Bounds on He₄H⁷⁺ (centred square, R = 1.25 bohr) carried over from other molecules

Two electrons move in the continuum around fixed nuclei: He(1), He(2), He(3) and He(4) go round a square, at a distance R from H at its centre, where R = 1.25. In atomic units Ĥ = h₁ + h₂ + 1/r₁₂, with h = −∇²/2 − 1/r_H − 2/r_He(1) − 2/r_He(2) − 2/r_He(3) − 2/r_He(4). Energies omit the nuclear repulsion, 4·2/1.25 + 4·4/1.7678 + 2·4/2.5 ≈ 18.651. The point group is D4h, with H at (0, 0, 0) and He(1) at (1.25, 0, 0) and the others placed by symmetry. How well do certified results for other charges and sizes bound the energy E of its lowest singlet and triplet, with no new integral?

Bounds are rounded outwards (lower ones down, upper ones up), with L/κ and its weighted sum rounded down and the cost of missing charge up. Percentages come from the printed numbers.

Let another molecule have the certified lower bound L, and fit on some of these centres when enlarged κ times. Scaling gives κT − ΣZ/r + 1/r₁₂ ≥ L/κ with its charges Z, where T is the kinetic energy. Averaging over equivalent placings shares those charges out. From a library of solved molecules of comparable charge and size, a linear program picks some, with weights w that use no more repulsion than Ĥ has (Σw ≤ 1), and leave a share t = 1 − Σwκ ≥ 0 of T. If charges totalling z are missing once w is rounded down, they and tT are bounded like a hydrogenic atom, which costs z²/t for singlets and 5z²/(8t) for triplets. Then E is at least Σ wL/κ less that cost. Each row names a molecule, its charges and the centres that it is put on, and κ is the first two centres' distance here over that in the molecule (rounded up if irrational).

singlets of diatomics | L | κ | Z at H | Z at He(1) | L/κ | w
Li₂⁴⁺ (3, 3) on H, He(1) | −11.539 | 1.25/2 = 0.625 | 3 | 0.75 | −18.463 | 0.309
Li₂⁴⁺ (3, 3) on He(1), He(2) | −10.670 | 1.767767/3 ≈ 0.58926 | 0 | 1.5 | −18.108 | 0.315
N₂¹²⁺ (7, 7) on He(1), He(3) | −57.682 | 2.5/1.5 = 5/3 | 0 | 3.5 | −34.610 | 0.364
N₂¹²⁺ (7, 7) on H, He(1) | −62.137 | 1.25/1 = 1.25 | 7 | 1.75 | −49.710 | 0.01
weighted sum |  | 29937257/30000000 | 0.997 | 1.99575 | −24.5043 | 0.998

With z = 0.003 + 4·0.00425 and t = 62743/30000000, E ≥ −24.5043 − 0.1913 = −24.6956.

singlets of up to four centres | L | κ | Z at H | Z at He(1) | L/κ | w
B₃¹³⁺ (5, 5, 5) on He(1), H, He(3) | −57.240 | 1.25/0.6 = 25/12 | 5 | 2.5 | −27.476 | 0.056
B₃¹³⁺ (5, 5, 5) on He(1), H, He(3) | −42.865 | 1.25/1 = 1.25 | 5 | 2.5 | −34.292 | 0.086
He₄⁶⁺ (2, 2, 2, 2) on He(1), He(2), He(3), He(4) | −9.692 | 1.767767/2 ≈ 0.88389 | 0 | 2 | −10.966 | 0.714
He₄⁶⁺ (2, 2, 2, 2) on H, He(1), He(3), He(2) | −12.906 | 1.25/1.25 = 1 | 2 | 1.5 | −12.906 | 0.142
weighted sum |  | 149589619/150000000 | 0.994 | 1.996 | −14.1502 | 0.998

With z = 0.006 + 4·0.004 and t = 410381/150000000, E ≥ −14.1502 − 0.1770 = −14.3272.

singlets of up to five centres | L | κ | Z at H | Z at He(1) | L/κ | w
He₄⁶⁺ (2, 2, 2, 2) on He(1), He(2), He(3), He(4) | −9.692 | 1.767767/2 ≈ 0.88389 | 0 | 2 | −10.966 | 0.413
Li₄¹⁰⁺ (3, 3, 3, 3) on He(1), He(2), He(3), He(4) | −32.230 | 1.767767/0.8 ≈ 2.20971 | 0 | 3 | −14.586 | 0.057
H₅³⁺ (1, 1, 1, 1, 1) on H, He(1), He(2), He(3), He(4) | −4.372 | 1.25/2 = 0.625 | 1 | 1 | −6.996 | 0.057
He₅⁸⁺ (2, 2, 2, 2, 2) on H, He(1), He(2), He(3), He(4) | −15.761 | 1.25/1.25 = 1 | 2 | 2 | −15.761 | 0.471
weighted sum |  | 0.99762504 | 0.999 | 1.996 | −13.1826 | 0.998

With z = 0.001 + 4·0.004 and t = 0.00237496, E ≥ −13.1826 − 0.1217 = −13.3043. From above, the library's best singlet trial function for this shape, that of H₅³⁺ (1, 1, 1, 1, 1) on H, He(1), He(2), He(3), He(4), with κ = 0.625, has T ≤ 1.116, 1/r₁₂ ≤ 0.533 and Σ1/r ≥ 1.844 at H and 1.043 at He(1)/He(2)/He(3)/He(4), so E ≤ 1.116/0.625² + (0.533 − 1.844 − 8·1.043)/0.625 ≤ −12.591.

triplets of diatomics | L | κ | Z at H | Z at He(1) | L/κ | w
Li₂⁴⁺ (3, 3) on H, He(1) | −11.508 | 1.25/2 = 0.625 | 3 | 0.75 | −18.413 | 0.293
Li₂⁴⁺ (3, 3) on He(1), He(2) | −10.670 | 1.767767/3 ≈ 0.58926 | 0 | 1.5 | −18.108 | 0.316
BBe⁷⁺ (5, 4) on H, He(1) | −25.865 | 1.25/1.5 = 5/6 | 5 | 1 | −31.038 | 0.023
N₂¹²⁺ (7, 7) on He(1), He(3) | −57.681 | 2.5/1.5 = 5/3 | 0 | 3.5 | −34.609 | 0.366
weighted sum |  | 74887337/75000000 | 0.994 | 1.99775 | −24.4980 | 0.998

With z = 0.006 + 4·0.00225 and t = 112663/75000000, E ≥ −24.4980 − 0.0937 = −24.5917.

triplets of up to four centres | L | κ | Z at H | Z at He(1) | L/κ | w
B₃¹³⁺ (5, 5, 5) on He(1), H, He(3) | −53.552 | 1.25/0.6 = 25/12 | 5 | 2.5 | −25.705 | 0.056
B₃¹³⁺ (5, 5, 5) on He(1), H, He(3) | −41.816 | 1.25/1 = 1.25 | 5 | 2.5 | −33.453 | 0.086
He₄⁶⁺ (2, 2, 2, 2) on He(1), He(2), He(3), He(4) | −9.382 | 1.767767/2 ≈ 0.88389 | 0 | 2 | −10.615 | 0.714
He₄⁶⁺ (2, 2, 2, 2) on H, He(1), He(3), He(2) | −11.869 | 1.25/1.25 = 1 | 2 | 1.5 | −11.869 | 0.142
weighted sum |  | 149589619/150000000 | 0.994 | 1.996 | −13.5810 | 0.998

With z = 0.006 + 4·0.004 and t = 410381/150000000, E ≥ −13.5810 − 0.1106 = −13.6916.

triplets of up to five centres | L | κ | Z at H | Z at He(1) | L/κ | w
He₄⁶⁺ (2, 2, 2, 2) on He(1), He(2), He(3), He(4) | −9.382 | 1.767767/2 ≈ 0.88389 | 0 | 2 | −10.615 | 0.413
Li₄¹⁰⁺ (3, 3, 3, 3) on He(1), He(2), He(3), He(4) | −29.341 | 1.767767/0.8 ≈ 2.20971 | 0 | 3 | −13.279 | 0.057
H₅³⁺ (1, 1, 1, 1, 1) on H, He(1), He(2), He(3), He(4) | −4.008 | 1.25/2 = 0.625 | 1 | 1 | −6.413 | 0.057
He₅⁸⁺ (2, 2, 2, 2, 2) on H, He(1), He(2), He(3), He(4) | −14.484 | 1.25/1.25 = 1 | 2 | 2 | −14.484 | 0.471
weighted sum |  | 0.99762504 | 0.999 | 1.996 | −12.3285 | 0.998

With z = 0.001 + 4·0.004 and t = 0.00237496, E ≥ −12.3285 − 0.0761 = −12.4046. From above, the library's best triplet trial function for this shape, that of H₅³⁺ (1, 1, 1, 1, 1) on H, He(1), He(2), He(3), He(4), with κ = 0.625, has T ≤ 1.385, 1/r₁₂ ≤ 0.379 and Σ1/r ≥ 1.515 at H and 1.064 at He(1)/He(2)/He(3)/He(4), so E ≤ 1.385/0.625² + (0.379 − 1.515 − 8·1.064)/0.625 ≤ −11.891.

Solving this system directly shows the losses. In brackets is each bound's distance from the direct upper bound, relative to the ionization energy (the ion's ground energy, from a separate trial function, less this level's upper bound: −6.821 + 12.787 = 5.966 for ¹A₁g, −6.821 + 12.065 = 5.244 for ³Eu):

spin | direct enclosure | direct, without electron repulsion | carried lower bounds | carried upper bound
singlet | [−12.7873696, −12.7873025] | −13.646 (14%) | −24.6956 (200%), −14.3272 (26%), −13.3043 (8.7%) | −12.591 (3.3%)
triplet | [−12.0654630, −12.0654241] | −12.657 (11%) | −24.5917 (239%), −13.6916 (31%), −12.4046 (6.5%) | −11.891 (3.3%)

The carried bounds alone put the triplet at least 0.1864 above the singlet.